Three proposed lower bounds for masses 9, 1 and ∞ and charges −1, −2 and 3/2

In the 3D continuum (ħ = 1), three particles with masses 9, 1 and ∞ and charges −1, −2 and 3/2 have
H = p₁²/18 + p₂²/2 + 2/r₁₂ − 3/(2r₁₃) − 3/r₂₃.
E is the bottom of the spectrum, with particle 3 fixed.
Test these claims.
(a) In the bare ground state ⟨r₁₂⟩ ≤ 0.5157, so Cauchy–Schwarz bounds 2/r₁₂ by 2/0.5157 times its projector, and E ≥ −117/8 + 2/0.5157.
(b) Particle 1 has at least −81/8, and screens particle 2's attraction from 3 to 1, so E ≥ −81/8 − 1·1²/2.
(c) 1/r₁₂ ≥ 1/(r₁₃ + r₂₃) ≥ (1/r₁₃ + 1/r₂₃)/4 lowers both attractions by 1/2, so E ≥ −9·1²/2 − (5/2)²/2.

Final and intermediate bounds are rounded outwards (lower ones down, upper ones up) unless marked otherwise, with their coefficients rounded in the safe direction. The gap comes from the printed bounds.

1. A trial state. Any state's mean energy bounds E from above. Put r₁₂ = x + y, r₁₃ = x + z, r₂₃ = y + z, with volume r₁₂r₁₃r₂₃ dx dy dz. For the weight exp(−αx − βy − γz), let Π = αβγ. In units of 1/Π³, the overlap (the integral of 1) is 2(α + β + γ)(αβ + αγ + βγ) − 4Π, and the integral of 1/r₁₂ is 2α²β² + (α + β + γ)Π. By parts, ψ = e^(−F) has ⟨p²⟩ = ⟨∇²F⟩/2. Take ψ = exp(−11r₁₃/2 − r₂₃/2).
ψ² has (α, β, γ) = (11, 1, 12), Π = 132 and overlap 2·24·155 − 4·132 = 6912. 1/r₁₂ gives 2·11² + 3168 = 3410, 1/r₁₃ gives 2·132² + 3168 = 38016 and 1/r₂₃ gives 2·12² + 3168 = 3456.
Then p₁² gives (11/2)·38016 = 209088 and p₂² gives (1/2)·3456 = 1728. The kinetic energy is (1/18)·209088 + (1/2)·1728 = 12480 and the net attraction is −2·3410 + (3/2)·38016 + 3·3456 = 60572.
Multiplying the exponents by λ gives ⟨H⟩ ≤ 1.80556λ² − 8.76331λ. At λ ≈ 2.427, E ≤ −8.76331²/(4·1.80556) ≤ −10.633.

2. A bound that holds. Without 2/r₁₂ the ground state is exp(−27r₁₃/2 − 3r₂₃), at −81/8 − 9/2 = −117/8, and the next level is 27/8 higher. The bare ground state has ⟨r₁₂⟩ = 3/27 + 3/6 − (3·(27/2)² + 7·(27/2)·3 + 3·3²)/(2·(33/2)³) ≤ 0.5157, so by Cauchy–Schwarz 2/r₁₂ is at least 2/0.5157 times its projector. That lifts this one state and leaves the next level where it is.
E ≥ −117/8 + min(2/0.5157, 27/8) = −11.25.

3. The claims.
(a) comes to about −10.747, which the bounds here don't decide. The argument fails. States orthogonal to the bare one get no repulsion from the projector, and start 27/8 higher, which is less than 2/0.5157 ≈ 3.878.
(b) comes to −10.625, and is false: the trial state lies at least 0.008 below it. By Newton's theorem 2/r₂₃ is the most that a spherical cloud can repel, so this is an upper bound.
(c) comes to −7.625, and is false: the trial state lies at least 3.008 below it. The second inequality is reversed: at the radii 2/27 and 2/3 its sides are 1.35 and 3.75.

Result: −11.25 ≤ E ≤ −10.633. The gap is 5.8% of the trial state's total binding, 10.633.